Bounds on the spin states of two spin-1/2 ions joined by a ligand at 105°

The cluster has four orbitals and six electrons, with model parameters in eV:
- ions A and B: orbital d₁ at ε = 0; U = 4
- ligand L: orbitals x and y at ε = −6; U = 4, J = 1.2
Each atom has Σ εᵢnᵢ + U Σ nᵢ↑nᵢ↓, plus Kanamori's (U − 5J/2)nᵢnⱼ − 2J Sᵢ·Sⱼ + J(c†ᵢ↑c†ᵢ↓cⱼ↓cⱼ↑ + h.c.) for each pair of its orbitals. The hopping −t Σσ (c†ᵢσ cⱼσ + h.c.) has t = 0.63 for A(d₁)–L(x); t = −0.63 for B(d₁)–L(x); t = 0.49 for A(d₁)–L(y) and B(d₁)–L(y); t = 0.1 for A(d₁)–B(d₁).

E(S) is this finite model's lowest energy with total spin S, measured from −12 eV, the rounded minimum without hopping. Which spin is lowest, and how much of the Hilbert space does a proof need?

Bounds are rounded outwards (lower ones down, upper ones up, after a tiny safety margin that can shift even round values). Differences and percentages come from the printed numbers.

Write n(s) for an atom with n electrons and spin s. The atomic multiplets used below are
- A and B: 0(0) at 0; 1(1/2) at 0; 2(0) at 4
- L: 2(1) at −11.6; 2(0) at −9.2 and −6.8; 3(1/2) at −12; 4(0) at −12

Sort the states of spin S into classes by the multiplet on each atom, merging classes that differ by a symmetry of the bond pattern. If a state's parts have lengths xₖ, then ⟨H⟩ ≥ Σ fₖxₖ² − 2Σ τₖₗxₖxₗ, where fₖ is class k's atomic energy and τₖₗ, for l < k, is the norm of the hopping between two classes. So this comparison matrix's lowest eigenvalue bounds E(S) from below. The matrix has five classes for S = 0 and three classes for S = 1. Hopping within a class lowers f by the amount shown.

class | A L B | f | τ to earlier rows, S = 0 | τ to earlier rows, S = 1 | x² at the bound, S = 0 | true weight
1 | 1(1/2) 4(0) 1(1/2) | 0 | – | – | 0.896 | 0.924
2 | 2(0) 3(1/2) 1(1/2) | 4 | 1.13 to 1, 0.100 within | 1.13 to 1, 0.100 within | 0.088 | 0.071
3 | 2(0) 4(0) 0(0) | 4 | 0.200 to 1, 1.13 to 2 | no such state | 0.014 | 0.004
4 | 2(0) 2(1) 2(0) | 8.4 | no such state | 1.13 to 2 | – | –
5 | 2(0) 2(0) 2(0) | 10.8 | 1.13 to 2 | no such state | 0.0009 | 0.0007
6 | 2(0) 2(0) 2(0) | 13.2 | 1.13 to 2 | no such state | 0.0006 | 0.00006

With their entries unrounded, the matrices' lowest eigenvalues are at least −0.378 and −0.314. Next, keep all states below a cut in f. Alone they give an upper bound. Keeping their coupling to the rest, whose own block is replaced by floors from its comparison matrix, gives a lower bound. For S = 0 the cuts keep 1, 7 and 7 of 10 states. The last row is a verified diagonalization, and the others took 0.04 s in all.

method | E(0) | E(1)
classes by charge alone | ≥ −0.373 | ≥ −0.314
classes by multiplet | ≥ −0.378 | ≥ −0.314
cut at 1 eV | [−0.378, 0.001] | [−0.314, 0.001]
cut at 6 eV | [−0.325, −0.316] | [−0.305, −0.295]
cut at 10 eV | [−0.325, −0.316] | [−0.305, −0.304]
all states | [−0.3250, −0.3249] | [−0.3043, −0.3042]

For S = 0 the multiplet bound misses the last row's upper end by 0.0531 eV, or 16% of |E(0)|, which measures the gain from hopping. Making the true state's couplings between classes all negative changes nothing, so the slack comes from its parts not attaining the norms and floors. Finer classes needn't help: for S = 0, splitting the charge classes by multiplet lowers the bound. The ground state is a singlet, and the triplet is 20.6 to 20.8 meV higher. Given its upper bound, the rows down to classes by charge alone already exclude the other spin shown.

With every hopping scaled, the bound by multiplet and a numerical eigenvector give these brackets.

factor | E(0) | E(1) | width/|E(0)|
0.25 | [−0.02122, −0.02063] | [−0.01998, −0.01982] | 2.9%
0.5 | [−0.0881, −0.0824] | [−0.0798, −0.0785] | 6.9%
1.5 | [−0.890, −0.709] | [−0.681, −0.654] | 26%
2 | [−1.597, −1.211] | [−1.154, −1.101] | 32%